Bounds on the magnetization curve of the spin-1 Heisenberg antiferromagnet on the triangle-decorated martini lattice, J = (1/2, 1, 1/2, 1/2, 1)

Spins 1 sit on the infinite martini lattice with an extra site joined to both ends of every bond. Its 2D cell has ten sites (A1 to A3, B, C1 to C3, D1 to D3), and B(0,−1) is B shifted by (0,−1) cells. Each cell's 18 bonds form five symmetry classes:
class 1, J₁ = 1/2: A1–A2, A1–A3, A2–A3 (original bonds, making triangles)
class 2, J₂ = 1: A1–C1, A1–C3, A2–C1, A2–C2, A3–C2, A3–C3 (making hexagons)
class 3, J₃ = 1/2: A1–B(0,−1), A2–B, A3–B(−1,0) (original bonds, making three-arm stars)
class 4, J₄ = 1/2: A1–D3(0,−1), A2–D1, A3–D2 (making dimers)
class 5, J₅ = 1: B–D1, B–D2(1,0), B–D3 (making three-arm stars)
H = Σ J Sᵢ·Sⱼ − h Σ Sᶻᵢ counts each bond once, with ħ = 1. Bound the ground-state energy per site e at every h ≥ 0, and the field h* at which all spins become polarized.

Decimal bounds and ranges are rounded outwards (lower ends down, upper ends up), the cone's coefficient of sin²θ up and its highest h down. Gaps and the trial energy's size come from the rounded bounds.

Let c₁, c₂, c₃, c₄, c₅ be the mean of ⟨S·S⟩ over each class, and m that of ⟨Sᶻ⟩, which by site letter is m = (3/10)m(A) + (1/10)m(B) + (3/10)m(C) + (3/10)m(D). Then e = (3/20)c₁ + (3/5)c₂ + (3/20)c₃ + (3/20)c₄ + (3/10)c₅ − hm. A piece with total spin T has Tᶻ ≤ T, so any rising line under its levels, plotted against T, is an operator inequality in Tᶻ. Averaged over the piece's symmetry copies, it holds for these means in any state. S₁, S₂, … are a piece's spins as listed, and a sum of spins shares its letter with its quantum number.

The bond A1–A2 has levels −2, −1, 1 at T = 0, 1, 2, so c₁ ≥ max[−2, 2m(A) − 2, 4m(A) − 3].
The bond A1–C1 likewise gives c₂ ≥ max[−2, m(A) + m(C) − 2, 2m(A) + 2m(C) − 3].
The bond A1–B(0,−1) likewise gives c₃ ≥ max[−2, m(A) + m(B) − 2, 2m(A) + 2m(B) − 3].
The bond A1–D3(0,−1) likewise gives c₄ ≥ max[−2, m(A) + m(D) − 2, 2m(A) + 2m(D) − 3].
The bond B–D1 likewise gives c₅ ≥ max[−2, m(B) + m(D) − 2, 2m(B) + 2m(D) − 3].
(a) On the triangle {A2, B, D1}, T = S₁+S₂+S₃ gives S₁·S₂ + S₁·S₃ + S₂·S₃ = (1/2)T(T+1) − 3. Its lowest level for each T is −3, −2, 0, 3 at T = 0, 1, 2, 3, and Tᶻ averages to m(A) + m(B) + m(D). So
  c₃ + c₄ + c₅ ≥ max[−3, m(A) + m(B) + m(D) − 3, 2m(A) + 2m(B) + 2m(D) − 4, 3m(A) + 3m(B) + 3m(D) − 6].
(b) The triangle {A1, A2, C1} has the levels of (a), and Tᶻ averages to 2m(A) + m(C). So
  c₁ + 2c₂ ≥ max[−3, 2m(A) + m(C) − 3, 4m(A) + 2m(C) − 4, 6m(A) + 3m(C) − 6].
(c) On the three-arm star {B, D1, D3, D2(1,0)}, K = S₂+S₃+S₄ and T = S₁+K give S₁·K = (1/2)T(T+1) − (1/2)K(K+1) − 1. Its lowest level for each T is −2, −3, −4, −1, 3 at T = 0, 1, 2, 3, 4, and Tᶻ averages to m(B) + 3m(D). So
  3c₅ ≥ max[−4, 3m(B) + 9m(D) − 10, 4m(B) + 12m(D) − 13].
(d) On the two-arm star {A1, C1, C3}, K = S₂+S₃ and T = S₁+K give S₁·K = (1/2)T(T+1) − (1/2)K(K+1) − 1. Its lowest level for each T is −2, −3, −1, 2 at T = 0, 1, 2, 3, and Tᶻ averages to m(A) + 2m(C). So
  2c₂ ≥ max[−3, 2m(A) + 4m(C) − 5, 3m(A) + 6m(C) − 7].

Minimizing e under these, with c₁ ≤ 1, c₂ ≤ 1, c₃ ≤ 1, c₄ ≤ 1, c₅ ≤ 1, |m(A)| ≤ 1, |m(B)| ≤ 1, |m(C)| ≤ 1 and |m(D)| ≤ 1, gives a broken line:
h | optimal c₁, c₂, c₃, c₄, c₅ | optimal m(A), m(B), m(C), m(D) | e ≥
0 to 3/2 | 0, −3/2, −1/6, −3/2, −4/3 | −1/3, −1/2, 2/3, 5/6 | −31/20 − (3/10)h
3/2 to 5/2 | 1/2, −3/2, −2/3, −1, −4/3 | 0, −1, 1/2, 1 | −59/40 − (7/20)h
5/2 to 3 | −1, −1/2, −2/3, −1, −4/3 | 0, −1, 1, 1 | −11/10 − (1/2)h
3 to 9/2 | −1, −1/2, −2/3, −1, −1/3 | 0, 0, 1, 1 | −4/5 − (3/5)h
9/2 to 5 | −1/2, 1/4, −2/3, 0, −1/3 | 1/2, 0, 1, 1 | −1/8 − (3/4)h
5 to 23/4 | −1/2, 1/4, −1/3, 0, 1/3 | 1/2, 1/2, 1, 1 | 1/8 − (4/5)h
23/4 to 13/2 | 1, 1, −2/3, 1, −1/3 | 1, 0, 1, 1 | 7/10 − (9/10)h
above 13/2 | 1, 1, 1, 1, 1 | 1, 1, 1, 1 | 27/20 − h
As e is concave in h, and its slope is at least −1, only the corners need proof, each by a positive combination of the inequalities. For example:
  h = 0: e = (3/20)(c₃ + c₄ + c₅) + (3/20)(c₁ + 2c₂) + (3/20)c₅ + (3/10)c₂ ≥ −9/20 − 9/20 − 1/5 − 9/20 = −31/20
  h = 9/2: e = (3/20)(−m(C)) + (3/5)(−m(D)) + (3/20)(c₃ + c₄ + c₅ − 2m(A) − 2m(B) − 2m(D)) + (3/20)(c₁ + 2c₂ − 4m(A) − 2m(C)) + (3/20)(c₅ − m(B) − 3m(D)) + (3/20)(2c₂ − 3m(A) − 6m(C)) ≥ −3/20 − 3/5 − 3/5 − 3/5 − 1/2 − 21/20 = −7/2
  h = 13/2: e = (9/10)(−m(C)) + (9/10)(−m(D)) + (3/10)(c₂ − 2m(A) − 2m(C)) + (3/20)(c₃ + c₄ + c₅ − 3m(A) − 3m(B) − 3m(D)) + (3/20)(c₁ + 2c₂ − 6m(A) − 3m(C)) + (1/20)(3c₅ − 4m(B) − 12m(D)) ≥ −9/10 − 9/10 − 9/10 − 9/10 − 9/10 − 13/20 = −103/20

Trial states give upper bounds. In the cone state the spins have azimuth 0° at A1, 0° at A2, 0° at A3, 105° at B, 180° at C1, 180° at C2, 180° at C3, 255° at D1, 255° at D2, 315° at D3, advancing by 0° and 210° per cell along the axes, and one polar angle θ. So e ≤ −0.7874 sin²θ + (27/20) cos²θ − h cos θ, which is least at cos θ ≈ 0.2339 h, up to 1.
State 1 has each class-4 bond at its lowest level with T = Tᶻ = 2, and the other spins down: c₁ = 1, c₂ = −1, c₃ = −1, c₄ = 1, c₅ = −1 and m = 1/5, so e ≤ −3/4 − (1/5)h.
State 2 has A1 and B down and the rest up: c₁ = −1/3, c₂ = 1/3, c₃ = −1/3, c₄ = 1/3, c₅ = −1 and m = 3/5, so e ≤ −3/20 − (3/5)h.
State 3 has B down and the rest up: c₁ = 1, c₂ = 1, c₃ = −1, c₄ = 1, c₅ = −1 and m = 4/5, so e ≤ 9/20 − (4/5)h.
State 4 has all spins up: c₁ = 1, c₂ = 1, c₃ = 1, c₄ = 1, c₅ = 1 and m = 1, so e ≤ 27/20 − h.

The pieces are added one at a time below. Gaps are relative to 0.787, the size of the trial energy at h = 0. The last column is what the inequalities allow once e is at most the trial energy, before that is rounded.
h | e ≥ from bonds | with (a) | with (b) | with (c) | with (d) | e ≤ | gap | m over its saturated value
0 | −2.700 | −2.250 | −1.800 | −1.700 | −1.550 | −0.787 (cone) | 97% | ≤ 0.61
1 | −2.900 | −2.450 | −2.000 | −1.900 | −1.850 | −0.950 (state 1) | 114% | ≤ 0.73
2 | −3.100 | −2.700 | −2.375 | −2.275 | −2.175 | −1.350 (state 2) | 105% | ≤ 0.84
3 | −3.450 | −3.150 | −2.850 | −2.750 | −2.600 | −1.950 (state 3) | 83% | 0.13 to 0.92
4 | −4.050 | −3.750 | −3.450 | −3.350 | −3.200 | −2.750 (state 3) | 57% | 0.30 to 0.96
5 | −4.650 | −4.350 | −4.050 | −3.950 | −3.875 | −3.650 (state 4) | 29% | 0.52 to 1.00
6 | −5.250 | −4.950 | −4.800 | −4.750 | −4.700 | −4.650 (state 4) | 6.4% | 0.77 to 1.00

Above h = 13/2 the lower bound equals the polarized state's energy, so h* ≤ 13/2. The cone is lower than that state up to h = 4.274. Small tilts εu, with u = −2, −2, 3, 5, 1, 0, 0, −1, 1, −1 on A1, A2, A3, B, C1, C2, C3, D1, D2, D3 and reversed with each step along the first axis, do better. As Σ(uᵢ − uⱼ)² is 50, 44, 162, 6 and 108 by class, they change a cell's energy by ε²/2 times hΣSᵢuᵢ² − ΣJSᵢSⱼ(uᵢ − uⱼ)² = 46h − 261, which is negative for h < 261/46. So 5.673 ≤ h* ≤ 6.500.